Building the Kantorovich potential of four electrons on 9 sites of a triangular lattice

A finite lattice model has four electrons, at most two per site. Along two unit vectors at 60°, the sites are A (1,0), B (2,0), C (0,1), D (1,1), E (2,1), F (0,2), G (1,2), H (2,2), J (1,3):

   A B
  C D E
   F G H
      J

The softened Coulomb pair energy 300/√(r² + 9) is rounded to w = 95, 87, 83, 75, 71 at squared distances r² = 1, 3, 4, 7, 9. A pair on one site has w = 100. The mean occupations are ρ = A 0.25, B 0.2, C 0.4, D 0.5, E 0.6, F 0.7, G 0.6, H 0.55, J 0.2. A plan is a mixture of configurations (lists of occupied sites) with these means, and V is the least mean repulsion of any plan. No quantum state with these occupations has less.

The pair energies are
    A   B   C   D   E   F   G   H   J
A 100  95  95  95  87  87  83  75  71
B     100  87  95  95  83  87  83  75
C         100  95  83  95  87  75  75
D             100  95  95  95  87  83
E                 100  87  95  95  87
F                     100  95  83  87
G                         100  95  95
H                             100  95
J                                 100

Given any potential u on the sites, call a configuration's repulsion minus its sum of u its net energy. If c is the lowest of the 414 net energies, averaging gives V ≥ c + Σ u_i ρ_i. Start from the Hartree potential Σ_j w_ij ρ_j, rounded: u = A 348, B 354, C 353, D 376, E 369, F 366, G 375, H 355, J 347. The lowest is CDEJ, with c = 518 − 353 − 376 − 369 − 347 = −927, so V ≥ −927 + 1454.25 = 527.25.

If every lowest configuration has at most k electrons in a set S, but ρ(S) > k, raising u on S by δ gains δ(ρ(S) − k), until a fuller configuration ties. Each step scans many sets for an S with a large gain. It lists the configurations that are lowest, then one that ties with them soonest and its present net energy.
1. S = BEGH has ρ = 1.95 but gets 1 from CDEJ. AFGH has 2 there, at 518 − 348 − 366 − 375 − 355 = −926, so δ = 1. Now u = (348, 355, 353, 376, 370, 366, 376, 356, 347), c = −928, V ≥ 528.2.
2. S = EH has ρ = 1.15 but gets 1 from AFGH, BFFH, CDEJ, CEGG. CEFH has 2 there, at 518 − 353 − 370 − 366 − 356 = −927, so δ = 1. Now u = (348, 355, 353, 376, 371, 366, 376, 357, 347), c = −929, V ≥ 528.35.
3. S = DEFGHJ has ρ = 3.15 but gets 3 from AFGH, BFFH, CDEJ, CEFH, CEGG. DDFH has 4 there, at 547 − 376 − 376 − 366 − 357 = −928, so δ = 1. Now u = (348, 355, 353, 377, 372, 367, 377, 358, 348), c = −932, V ≥ 528.5.
4. S = ABE has ρ = 1.05 but gets at most 1 from AFGH, BFFH, CDEJ, CEFH, CEGG, DDFH, DEFH. AEFH has 2 there, at 514 − 348 − 372 − 367 − 358 = −931, so δ = 1. Now u = (349, 356, 353, 377, 373, 367, 377, 358, 348), c = −933, V ≥ 528.55.
5. S = BDGHJ has ρ = 2.05 but gets at most 2 from AEFH, AEGG, AFGH, BFFH, CDEJ, CEEG, CEFH, CEGG, DEFH. BDFH has 3 there, at 526 − 356 − 377 − 367 − 358 = −932, so δ = 1. Now u = (349, 357, 353, 378, 373, 367, 378, 359, 349), c = −935, V ≥ 528.6.

No set is short now, yet the lowest configurations still can't be mixed into ρ. Maximizing over all potentials at once, a linear program, gives u = (350, 357, 354, 378, 373, 367, 377, 358, 347), c = −934 and V ≥ 528.7. Its lowest configurations do yield a plan, which attains that bound:
probability | configuration | repulsion | sum of u
0.2 | CDEJ | 95 + 83 + 75 + 95 + 83 + 87 = 518 | 1452
0.2 | CEGG | 83 + 87 + 87 + 95 + 95 + 100 = 547 | 1481
0.15 | BFFH | 83 + 83 + 83 + 100 + 83 + 83 = 515 | 1449
0.1 | AEFH | 87 + 87 + 75 + 87 + 95 + 83 = 514 | 1448
0.1 | AFGH | 87 + 83 + 75 + 95 + 83 + 95 = 518 | 1452
0.1 | DDFH | 100 + 95 + 87 + 95 + 87 + 83 = 547 | 1481
0.05 | AEGG | 87 + 83 + 83 + 95 + 95 + 100 = 543 | 1477
0.05 | BDFH | 95 + 83 + 83 + 95 + 87 + 83 = 526 | 1460
0.05 | DEFH | 95 + 95 + 87 + 87 + 95 + 83 = 542 | 1476
Hence V = 0.2·518 + 0.2·547 + 0.15·515 + 0.1·514 + 0.1·518 + 0.1·547 + 0.05·543 + 0.05·526 + 0.05·542 = 528.7, which is 198.45 below the mean field, ½Σ_ij w_ij ρ_i ρ_j ≈ 727.15. Relative to that 198.45, the gap was 0.73% initially, 0.25% after step 1, 0.10% after step 3, 0.076% after step 4 and 0.050% after step 5.

Since c doesn't depend on ρ, the same u is a tangent bound for every other density:
charge moved | tangent bound | exact | an optimal plan
0.1 from J to A | 528.7 + 0.1·3 = 529 | 529.35 | 0.25 AEFG + 0.2 BDFH + 0.1 CDEJ + 0.1 CDGH + 0.1 CEFH + 0.1 CEGG + 0.05 AEFH + 0.05 AFGH + 0.05 DDFH
0.15 from G to H | 528.7 − 0.15·19 = 525.85 | 525.9 | 0.2 AFGH + 0.2 CDEJ + 0.15 BDFH + 0.15 DEFH + 0.1 CEFH + 0.1 CEGG + 0.05 AEFH + 0.05 BFGH
0.3 from C to F | 528.7 + 0.3·13 = 532.6 | 533.2 | 0.2 AFGH + 0.2 BFFH + 0.15 DEFH + 0.15 DEFJ + 0.1 CEGG + 0.1 DEFG + 0.05 AEGG + 0.05 DDEJ
0.6 from G to C | 528.7 − 0.6·23 = 514.9 | 520.8 | 0.25 ADFH + 0.2 BCFH + 0.2 CCEJ + 0.15 CDEF + 0.1 CEEF + 0.05 CCEH + 0.05 CDDH